(s + d)⊗h pseudo-Jahn–Teller model with anharmonicity: lowest level of a sector

A level |s⟩ (σz = −1) and five degenerate levels |i⟩ (σz = +1) are mixed by five degenerate vibrations aᵢ. Their number of quanta, N = Σaᵢ†aᵢ, has no cut-off, and in units of one quantum
H = N + 2.5σz + 0.2N(N − 1) + 0.4Σᵢ(|s⟩⟨i| + |i⟩⟨s|)(aᵢ + aᵢ†).
Enclose the lowest energy E among the states that H connects to |s⟩ with no quanta.

Bounds are rounded outwards (lower ones down, upper ones up). Gaps, misses and percentage errors come from the printed numbers.

Rotations and reflections leave one state for each N: (Σaᵢ†²)ʲ on the starting state for N = 2j, and Σaᵢ†|i⟩⟨s| on that for N = 2j+1. Raising an |s⟩ state gives Σaᵢaᵢ† = N + 5 as the squared norm, and lowering it gives N. In this chain d(n) = ⟨n|H|n⟩ and β(n) = ⟨n−1|H|n⟩², counting sites from 0.
d(2j) = 2j − 2.5 + 0.2(2j)(2j−1) = 0.8j² + 1.6j − 2.5, β(2j) = 0.16(2j).
d(2j+1) = (2j+1) + 2.5 + 0.2(2j+1)(2j) = 0.8j² + 2.4j + 3.5, β(2j+1) = 0.16(2j+5).
Thus d = −2.5, 3.5, −0.1, 6.7, 3.9, 11.5, 9.5, 17.9, … and β = 0, 0.8, 0.32, 1.12, 0.64, 1.44, 0.96, 1.76, ….

For any weight q > 0, a link can lower the energy by at most qψ(n)² + (β/q)ψ(n−1)², by a completed square. So H ≥ diag R, with R(n) = d(n) − q(n) − β(n+1)/q(n+1) and q(0) = 0. The weights q(2j) = 2j and q(2j+1) = 2j+5 give
R(2j) = 0.8j² + 1.6j − 2.5 − 2j − 0.16 = 0.8j² − 0.4j − 2.66,
R(2j+1) = 0.8j² + 2.4j + 3.5 − (2j+5) − 0.16 = 0.8j² + 0.4j − 1.66.
So R = −2.66, −1.66, −2.26, −0.46, −0.26, … and E ≥ R(0) = −2.66.

Now keep sites 0 to 3 exact. Beyond site 3, R(n) ≥ R(4) = −0.26 ≥ x = −2.6335, so there the pivots of H − x, eliminated inwards by p(n) = d(n) − x − β(n+1)/p(n+1), are at least q(n). From q(4) = 4, rounding down:
p(3): 9.3335 − 0.64/4 → 9.1735
p(2): 2.5335 − 1.12/9.1735 → 2.4114
p(1): 6.1335 − 0.32/2.4114 → 6.0007
p(0): 0.1335 − 0.8/6.0007 → 0.0001
All are positive, so E ≥ −2.6335. The state ψ = (200, −30, 7, −1) has Σψ² = 40950 and Σdψ² = −100000 + 3150 − 4.9 + 6.7 = −96848.2, and the links subtract 2(6000√0.8 + 210√0.32 + 7√1.12) ≥ 10985.5, so ⟨H⟩ ≤ (−96848.2 − 10985.5)/40950 ≤ −2.6333.

The coupling lowers the level by S = d(0) − E ≈ 0.133. Each row is a separate certificate, whose pivots keep more digits than the worked ones.
last site kept | lower (pivots) | upper (chain cut there) | gap/S | time
1 | −2.6340 | −2.6304 | 0.027 | 3 ms
2 | −2.63337 | −2.63318 | 0.0014 | 3 ms
3 | −2.6333199 | −2.6333173 | 2.0e-5 | 3 ms
4 | −2.633318898 | −2.633318859 | 2.9e-7 | 3 ms

The bound −2.66 misses by 20% of S, of which 83% is ⟨R⟩ − R(0) and 17% the dropped squares. Uncertified, ⟨N⟩ ≈ 0.0241 and ⟨σz⟩ ≈ −0.957.

Second-order perturbation theory about site 0 gives −2.5 − 0.8/6 ≈ −2.633333, which is too low by 0.011% of S. Fourth order adds (0.8/6²)(0.8/6 − 0.32/2.4) ≈ 0, and the sum, −2.633333, is too low by 0.011% of S.

With the couplings scaled by λ, new round weights, and the miss and S taken from each row's upper bound:
λ | bound from the least R | E | its miss/S
0.25 | −2.51000 | [−2.50834, −2.50833] | 20%
0.5 | −2.54000 | [−2.53334, −2.53333] | 20%
1.5 | −2.800000 | [−2.799835, −2.799834] | 0.055%
2 | −3.140 | [−3.033, −3.032] | 20%
3 | −3.7000 | [−3.6897, −3.6896] | 0.87%